Moment hierarchy for the spin-1/2 anisotropic XY model on a 3/8-depleted face-centred cubic lattice, J = (1, 0.8, 0.3), η = 0.25

Spins 1/2 with Pauli matrices X, Y, Z sit on an infinite face-centred cubic lattice with 3/8 of its sites removed. Its 3D cell has five sites (A, B1 to B4), and B2(0,−1,0) is B2 shifted by (0,−1,0) cells. Each cell's 16 bonds form three symmetry classes:
class 1, J₁ = 1: B1–B2(0,−1,0), B1–B3(0,0,1), B2–B4(0,0,1), B3–B4(0,−1,0) (making squares)
class 2, J₂ = 0.8: B1–B2, B1–B3, B2–B4, B3–B4 (making squares)
class 3, J₃ = 0.3: A–B1, A–B1(−1,0,0), A–B2, A–B2(−1,0,0), A–B3, A–B3(−1,0,0), A–B4, A–B4(−1,0,0) (making one-dimensional strands)
H = Σ J (XᵢXⱼ + η YᵢYⱼ) counts each bond once, with η = 0.25. Bound the ground-state energy per site, e.

Bounds and proved ranges are rounded outwards (lower ends down, upper ends up). Gaps and percentages come from the printed numbers.

Let x₁, x₂, x₃ be the means of ⟨XX⟩ over each class and y₁, y₂, y₃ those of ⟨YY⟩ over each class. Then e = 0.8 x₁ + 0.64 x₂ + 0.48 x₃ + 0.2 y₁ + 0.16 y₂ + 0.12 y₃. One bond splits into blocks with ZZ = −1 and 1, with levels −1.25, 1.25, −0.75, 0.75 in class 1; −1, 1, −0.6, 0.6 in class 2; −0.375, 0.375, −0.225, 0.225 in class 3. Term by term, e ≥ −(4/5) × 1.25 − (4/5) × 1 − (8/5) × 0.375 = −2.4000.

Any state bounds e from above. These repeat a unit along the given cell vectors, perhaps with commuting or disjoint gates on top, so that interval arithmetic can evaluate them on the infinite lattice.
optimized unit | repeated by | e ≤
ten unentangled spins | (1,0,0) (0,1,1) (0,1,−1) | −1.4425
five spins with 16 commuting gates exp(−iθSᶻSᶻ), one a bond, in local axes | (1,0,0) (0,1,0) (0,0,1) | −1.4495
one 16-site and four 1-site clusters | (2,0,0) (1,−1,1) (1,−1,−1) | −1.4488
one 16-site and four 1-site clusters joined by four 4-site and one 2-site gate | (2,0,0) (1,−1,1) (1,−1,−1) | −1.4502

The matrix ⟨P†Q⟩ over any list of operators is positive semidefinite in every state. A ground state averaged over symmetries keeps its energy, so entries can be equated under translations and 16 point operations, and many vanish or coincide by spin symmetries and time reversal. Optimizing over the remaining entries, or moments, is a semidefinite program, whose dual certificate is verified in interval arithmetic. Lists are centred on A and B1, with 1 included, and reach is the sum of an operator's sites' distances from the centre, in bonds. For example, with A, B1, B2, B3 as sites 0 to 3, the matrix's real part includes
P \ Q | X₀ | X₁ | X₂ | iZ₀Y₂ | iZ₀Y₃
X₀ | 1 | x₃ | x₃ | y₃ | y₃
X₁ | x₃ | 1 | x₂ | 0 | 0
X₂ | x₃ | x₂ | 1 | −⟨Z₀Z₂⟩ | 0
iZ₀Y₂ | y₃ | 0 | −⟨Z₀Z₂⟩ | 1 | ⟨Y₂Y₃⟩
iZ₀Y₃ | y₃ | 0 | 0 | ⟨Y₂Y₃⟩ | 1

rung | operators added (how many at each centre) | moments | e ≥ | relative gap to −1.4502 | seconds
1 | X, Y, Z to reach 1 (27+21); H's own bond strings to reach 1 (16+12) | 36 | −1.5363 | 5.9% | <0.1
2 | X, Y, Z to reach 3 (213+213); H's own bond strings to reach 4 (96+104) | 976 | −1.4890 | 2.7% | 1
3 | other Pauli strings on bonds to reach 2 (112+70) | 1271 | −1.4549 | 0.32% | 2
4 | X, Y, Z to reach 4 (447+435); other Pauli strings on bonds to reach 4 (336+364) | 3786 | −1.4541 | 0.27% | 23

Starting from rung 3's −1.4549, each group of operators is either dropped or extended by one shell, and the extensions' gains were used to choose rung 4:
operators | e ≥ if dropped | next reach (how many) | moments | e ≥ if extended
X, Y, Z | −1.4634 | 4 (447+435) | 1658 | −1.4543
H's own bond strings | −1.4952 | 5 (240+244) | 2610 | −1.4549
other Pauli strings on bonds | −1.4890 | 3 (280+252) | 2696 | −1.4543
Dropping H's own bond strings costs most, 0.0403 or 857% of that rung's gap.

Rung 4 raises the −2.4000 found by hand to −1.4541, with a separate certificate that isn't printed. So −1.4541 ≤ e ≤ −1.4502, which is 0.0077 to 0.0116 below the unentangled state's −1.4425. Diagonalizing 10 sites with periods (1,1,0) (1,0,1) (1,−1,0) gives an uncertified −1.4499, which the upper bound rules out for the infinite lattice. Minimizing and maximizing a mean under rung 3 and e ≤ −1.4502 bounds it too.
symmetry-averaged mean | rung 4, uncertified | best trial state | proved range
x₁ | −0.990 | −0.993 | ≤ −0.972
x₂ | −0.985 | −0.992 | −0.998 to −0.958
x₃ | −0.006 | −0.0001 | not run
y₁ | −0.078 | −0.051 | not run
y₂ | −0.044 | −0.034 | not run
y₃ | −0.048 | −0.043 | −0.111 to 0.013
XX on A–A(1,0,0) (2 steps) | 0.695 | not run | no restriction
XX on A–B1(0,1,0) (2 steps) | 0.006 | not run | −0.056 to 0.062
XX on A–A(0,1,0) (3 steps) | −0.841 | not run | no restriction
XX on A–B1(1,0,0) (3 steps) | −0.006 | not run | not run
XX on A–B1(1,1,0) (4 steps) | 0.006 | not run | not run

At other values of η, rung 3 and a state with commuting gates, its repeating unit and angles chosen afresh for each row, give these bounds, beside some of the rung's uncertified means:
η | e ≥ | e ≤ | relative gap | y₁ | y₂ | y₃ | XX on A–A(1,0,0)
−0.35 | −1.4733 | −1.4630 | 0.70% | 0.13 | 0.09 | 0.11 | 0.41
−0.15 | −1.4456 | −1.4438 | 0.12% | 0.05 | 0.03 | 0.04 | 0.54
0.05 | −1.4406 | −1.4404 | 0.014% | −0.02 | −0.01 | −0.01 | 0.12
0.45 | −1.4891 | −1.4697 | 1.3% | −0.16 | −0.09 | −0.09 | 0.74
0.65 | −1.5465 | −1.5082 | 2.5% | −0.25 | −0.15 | −0.12 | 0.88
1.05 | −1.7901 | −1.6615 | 7.7% | −0.68 | −0.59 | −0.12 | 0.82